Relaxation rate of a facilitated spin chain with a softened constraint

In equilibrium the sites of an infinite chain independently hold 0 or 1, with probabilities 1/4 and 3/4. Site i is redrawn at rate 1 if at least one of the sets {i − 1, i + 2} and {i − 1, i + 1, i + 3} holds only 1's, and at rate 1/10 otherwise. Bound the generator's gap Δ.

All bounds are rounded outwards (lower ones down, upper ones up). The percentage width comes from the printed bounds, as does the percentage after “at least”, which is rounded down.

Minus the generator is H = Σhᵢ, where hᵢ = g(1 − average over site i), and the rate g depends on the context, which is written with a dot for that site. Comparison with independent sites gives Δ ≥ 1/10.

On 2 free sites (in parentheses) between fixed ones, the slowest blocks of H are
0(00,01,10,11)000 (and 4 more with this spectrum): [[6,−3,−3,0], [−1,4,0,−3], [−1,0,4,−3], [0,−1,−1,2]]/40, eigenvalues 0, 1/10 (×2), 1/5
0(00,01,10,11)010 (and 4 more with this spectrum): [[6,−3,−3,0], [−1,4,0,−3], [−1,0,31,−30], [0,−1,−10,11]]/40, characteristic polynomial x(10x − 1)(400x² − 480x + 71), eigenvalues 0, 1/10, (12 − √73)/20, (12 + √73)/20
1(00,01,10,11)010 (and 1 more with this spectrum): [[6,−3,−3,0], [−1,31,0,−30], [−1,0,31,−30], [0,−10,−10,20]]/40, characteristic polynomial x(40x − 31)(40x² − 57x + 8), eigenvalues 0, (57 − √1969)/80, 31/40, (57 + √1969)/80
1(00,01,10,11)100: [[33,−3,−30,0], [−1,31,0,−30], [−10,0,13,−3], [0,−10,−1,11]]/40, eigenvalues 0, 1/10, 1, 11/10

On 3 free sites, the slowest blocks of H are
0(000,001,010,011,100,101,110,111)000 (and 1 more with this spectrum): [[9,−3,−3,0,−3,0,0,0], [−1,7,0,−3,0,−3,0,0], [−1,0,7,−3,0,0,−3,0], [0,−1,−1,5,0,0,0,−3], [−1,0,0,0,7,−3,−3,0], [0,−1,0,0,−1,5,0,−3], [0,0,−1,0,−1,0,5,−3], [0,0,0,−1,0,−1,−1,3]]/40, eigenvalues 0, 1/10 (×3), 1/5 (×3), 3/10
0(000,001,010,011,100,101,110,111)010 (and 1 more with this spectrum): [[9,−3,−3,0,−3,0,0,0], [−1,7,0,−3,0,−3,0,0], [−1,0,34,−30,0,0,−3,0], [0,−1,−10,14,0,0,0,−3], [−1,0,0,0,7,−3,−3,0], [0,−1,0,0,−1,32,0,−30], [0,0,−1,0,−1,0,32,−30], [0,0,0,−1,0,−10,−10,21]]/40, eigenvalues 0, 1/10, 0.150, 0.187, 0.266, …

Upper bounds. A test function Σₓe^(ikx)uₓ gives Δ ≤ f/S, its Dirichlet form over its variance, per site. Below, [w] is 1 where the string w occurs and 0 elsewhere. For u = [000] at k = 0, f sums probability × rate × |change|² over one direction of each move that contributes: 00(1→0)00 3/1024 × 1/40 × 9; 00(1→0)01 9/1024 × 1/40 × 4; 00(1→0)1 9/256 × 1/40 × 1; 10(1→0)00 9/1024 × 1/40 × 4; 10(1→0)01 27/1024 × 1/40 × 1; 1(1→0)00 9/256 × 1/40 × 1. S is the Fourier sum of the covariances at all distances, and both come from unrounded values. The best few distinct bounds from each length of string, with k the best multiple of π/2 or π/3 for each u:
u | mean | covariance at distance 0, 1, … | k | S | f | Δ ≤
[0] | 1/4 | 3/16 | 0 | 3/16 | 1077/8192 | 359/512
[00] | 1/16 | 15/256, 3/256 | 0 | 21/256 | 363/10240 | 121/280
[01] | 3/16 | 39/256, −9/256 | π | 57/256 | 0.1148 | 0.516
[000] | 1/64 | 63/4096, 15/4096, 3/4096 | 0 | 99/4096 | 99/20480 | 1/5
[001] | 3/64 | 183/4096, −9/4096, −9/4096 | π/2 | 201/4096 | 663/20480 | 221/335
[0001] | 3/256 | 759/65536, −9/65536, −9/65536, −9/65536 | 0 | 705/65536 | 0.00235 | 0.219
[11000] | 9/1024 | 0.00871, −0.0000772, −0.0000772, −0.0000772, … | π/3 | 0.00894 | 0.00226 | 0.253
[110001] | 27/4096 | 0.00655, −0.0000435, −0.0000435, −0.0000435, … | π/3 | 0.006693 | 0.001985 | 0.297
Optimizing u on 2, 3, 7, 9 sites (2, 4, 64, 256 parameters, 0.4 s) gives Δ ≤ 0.423, 0.1928, 0.190368, 0.190368 at k = 0.

Lower bounds. Let εₘ be the least nonzero level of m consecutive terms with the worst fixed boundary. Terms more than 3 apart commute, so their products are ≥ 0, and ‖h‖ ≤ 1. Squaring the block and adding its translates, as Knabe did, then gives Δ ≥ (mεₘ − 3²)/(m − 3), which no length below makes positive. More flexibly, a semidefinite program makes Σᵢⱼhᵢhⱼ/(m − |i − j|) − γΣhᵢ/m + Y⊗1 − 1⊗Y ≥ 0 on the block, where Y acts on the excited states of m − 1 terms, within each class of strings that they connect. Over all translates Y cancels and only distant products are missing, so H² ≥ γH and Δ ≥ γ.
m | largest matrix | εₘ ≥ | that boundary | unknowns in Y | γ | seconds
4 | 16 | 1/10 | 0…000 | 448 | 0.18979 | 0.1
5 | 32 | 1/10 | 0…000 | 1920 | 0.190354 | 2
6 | 64 | 1/10 | 0…000 | – | not run | 0.03
7 | 128 | 0.099999 | 0…000 | – | not run | 0.1
8 | 256 | 0.099999 | 0…000 | – | not run | 0.6

What mattered at m = 5. Each version of that inequality is limited by a worst block state (uncertified), whose products at distance 0, 1, … add up to about the best γ, in units of its energy. With Y = 0 it has 45, ≈0, ≈0, 22, 33% of its energy on successive terms (averaged over degenerate states), whereas Y forces equal shares.
version | % of its energy in the leading contexts | products by distance | γ
Y = 0 | 1·100: 21, 0·111: 19, 1·000: 12, 0·100: 9, the rest: 39 | 0.1000, ≈0, ≈0, ≈0, ≈0 | 0.0999
no products beyond distance 3 | 0·011: 24, 0·001: 18, 1·001: 17, 0·111: 11, the rest: 30 | 0.140, 0.038, 0.011, 0.001 | 0.18986
full | 0·011: 24, 0·001: 19, 1·001: 17, 0·111: 11, the rest: 29 | 0.140, 0.039, 0.011, 0.001, 0.0003 | 0.190354

So 0.190354 ≤ Δ ≤ 0.190368, a width of 0.0074% of the upper bound. The level ε₈ ≤ 0.100001, with 45, ≈0, ≈0, ≈0, ≈0, ≈0, 22, 33% of its energy on successive terms (averaged over its degenerate states), lies at least 47% below Δ: the ends put it inside the bulk gap.